The ground-state spin of spins 1 and 2 on a 12-site fragment of the face-centred cubic lattice

Sites 1, 2, 3, 4, 7…12 have spin s = 2; sites 5, 6 have spin s = 1. H = Σ J Sᵢ·Sⱼ over 24 bonds:
J = 4 on 1–3, 1–4, 2–3, 2–4, 3–7, 4–8
J = 2 on 1–5, 2–6, 3–5, 3–6, 4–5, 4–6, 5–7, 5–8, 6–7, 6–8
J = 1 on 1–2, 7–9, 7–11, 8–10, 8–12, 9–11, 10–12
J = −1 on 5–6
Without diagonalizing, which total spin from 0 to 22 has the least energy E(S)? M is the total Sᶻ.

Bounds are rounded outwards (lower ones down, upper ones up). Differences and the percentage come from the printed bounds.

Lieb–Mattis fails on the loop 1–2–3–1, with its 3 antiferromagnetic bonds. A best collinear state turns 3, 4, 5, 6, 9, 10 down and frustrates 1–2, 3–5, 3–6, 4–5, 4–6, 7–11, 8–12, for an energy −165 + 2×28 = −109 and |M| = 2. Others tie with it at |M| = 6.

S(A) sums the spins on the sites A, and a ⊗ b → c gives the sizes of two spins and of their sum. In a coupled state Sᵢ acts as gᵢS(A) (projection theorem), with g = 1 at first. Joining A to B adds the energy K times the product S(A)·S(B), where K = Σ J gᵢgⱼ over the bonds between them:
  Align S(1,2,7) to 6: g = 1/3, inner bonds 1×4 = 4.
  Align S(4,5,6) to 4: g = 1/4 for s = 1 and 1/2 for s = 2, inner bonds 2×2×2 − 1×1 = 7.
  S₉ with S₁₁, 2 ⊗ 2 → 1: product (2 − 6 − 6)/2 = −5, K = 1, energy −5; g scales by 1/2 and 1/2.
  S(4,5,6) with S(9,11), 4 ⊗ 1 → 5: product (30 − 20 − 2)/2 = 4, K = 0, energy 0; g scales by (20 + 4)/30 = 4/5 and 1/5.
  S₁₀ with S₁₂, 2 ⊗ 2 → 1: product (2 − 6 − 6)/2 = −5, K = 1, energy −5; g scales by 1/2 and 1/2.
  S(1,2,7) with S₃, 6 ⊗ 2 → 4: product (20 − 42 − 6)/2 = −14, K = 3×4×(1/3) = 4, energy −56; g scales by (42 − 14)/20 = 7/5 and −2/5.
  S(1,2,3,7) with S₈, 4 ⊗ 2 → 6: product (42 − 20 − 6)/2 = 8, K = 0, energy 0; g scales by (20 + 8)/42 = 2/3 and 1/3.
  S(1,2,3,7,8) with S(4,5,6,9,11), 6 ⊗ 5 → 1: product (2 − 42 − 30)/2 = −35, K = 2×4×(14/45)×(2/5) + 4×2×(1/5)×(14/45) + 2×2×(−4/15)×(1/5) + 2×1×(1/10)×(14/45) + 4×(1/3)×(2/5) + 2×2×(1/5)×(1/3) = 482/225, energy −3374/45; g scales by (42 − 35)/2 = 7/2 and −5/2.
  S(1…9,11) with S(10,12), 1 ⊗ 1 → 0: product (0 − 2 − 2)/2 = −2, K = 2×1×(1/2)×(7/6) = 7/6, energy −7/3.
So min E ≤ 4 + 7 − 2×5 − 56 − 3374/45 − 7/3 = −5954/45, with S = 0. A matrix-product state certifies E(0) ≤ −134.77. Any sector with a lower bound above that is out.

Split H − 5M into solvable pieces, whose minima add up to a lower bound. M′ is a piece's own M:
  −3 S₅·S₆ is least at 1 ⊗ 1 → 2: 3×(−1) = −3
  2.5 S₃·S(1,2,7) is least at 2 ⊗ 6 → 4: 2.5×(−14) = −35; likewise S₄·S(1,2,8)
  0.5 S₇·S(3,5,6) is least at 2 ⊗ 4 → 2: 0.5×(−10) = −5; likewise S₈·S(4,5,6)
  0.25 S(1,2,3)² − M′ is least at spin 1: 0.25×2 − 1×1 = −0.5; likewise S(1,2,4)²
  0.5 S(1,3,5)² − 1.5M′ is least at spin 1: 0.5×2 − 1.5×1 = −0.5; likewise S(1,4,5)², S(2,3,6)² and S(2,4,6)²
  0.5 S(7,9,11)² − 4M′ is least at spin 3: 0.5×12 − 4×3 = −6; likewise S(8,10,12)²
  0.5 S(3,5,6,7)² − M′ is least at spin 0: 0.5×0 − 1×0 = 0; likewise S(4,5,6,8)²
  0.5 S(5,6)·S(7,8) is least at 2 ⊗ 4 → 2: 0.5×(−10) = −5
Bonds in several pieces get their full J: 2×0.5 = 1 on 1–2; 2.5 + 1 + 0.5 = 4 on 1–3, 3–7; 2×1 = 2 on 1–5, 3–5; 2×1 − 3 = −1 on 5–6; 1 + 2×0.5 = 2 on 5–7 (and bonds equivalent by symmetry). The pieces' fields total 2×1.5 + 2×1 = 5 on 1…6; 4 + 1 = 5 on 7, 8; 4 on 9, 10, 11, 12. The field missing on single spins costs at most 4×1×2 = 8. Subtract the squares' s(s+1) terms, 71. The sum is −3 − 2×35 − 2×5 − 2×0.5 − 4×0.5 − 2×6 − 5 − 8 − 71 = −182, so at M = S, E(S) ≥ −182 + 5S. That reaches −134.77 at S ≈ 9.45, and excludes S ≥ 10.

A moment bound minimizes ⟨H⟩ requiring only ⟨O†O⟩ ≥ 0 for spin polynomials O of a given degree (at degree 3, scalars and vectors on connected sites), and that S² acts as S(S+1) in the moments used. Optimality adds two facts about a sector's lowest state: ⟨[H, Sᵢ·Sⱼ×Sₖ]⟩ = 0, and ⟨[O, [H, O]]⟩ ≥ 0 for O = Σ c Sᵢ·Sⱼ. Certified bounds on E(S) (costs are for S = 0), with a dash where one wasn't run:
S | multiplets | degree 1 (20 moments, <0.1 s) ≥ | degree 2 (410, 0.4 s) ≥ | + optimality (410, 0.6 s) ≥ | + degree 3 (2207, 8 s) ≥ | trial ≤
0 | 163,495 | −169.86 | −135.04 | −134.95 | −134.79 | −134.77
1 | 470,120 | −171.36 | −135.11 | −135.01 | −134.81 | −134.52
2 | 719,676 | −171.83 | −134.69 | – | – | −134.33
3 | 886,466 | −171.76 | −133.78 | – | – | –
4 | 959,946 | −171.19 | −132.38 | – | – | –
5 | 945,154 | −170.11 | −130.50 | – | – | –
6 | 859,674 | −168.53 | −128.09 | – | – | –
7 | 728,311 | −166.44 | −124.98 | – | – | –
8 | 577,157 | −162.99 | −121.18 | – | – | –
9 | 428,602 | −158.63 | −116.55 | – | – | –
The spins not listed are already excluded.

Degree 1 removes none; degree 2 removes S = 2 to 9; optimality removes none; degree 3 removes none. E(0) is enclosed to 0.02 (0.015% of 134.77). The bounds don't decide between S = 0 and 1. The trial energy for S = 1 is 0.25 above that for 0, and E(1) is enclosed to 0.29. The collinear 2 and 6 are ruled out.

Uncertified, symmetrized ⟨Sᵢ·Sⱼ⟩ at S = 0 in the last relaxation (trial state in brackets), for one bond of each symmetry class: 3.92 (3.92) on 1–2, −4.62 (−4.62) on 1–3, −2.18 (−2.18) on 1–5, 1.85 (1.86) on 3–5, −4.54 (−4.54) on 3–7, 0.96 (0.96) on 5–6, −2.33 (−2.33) on 5–7, −1.23 (−1.23) on 7–9, −5.00 (−5.00) on 9–11.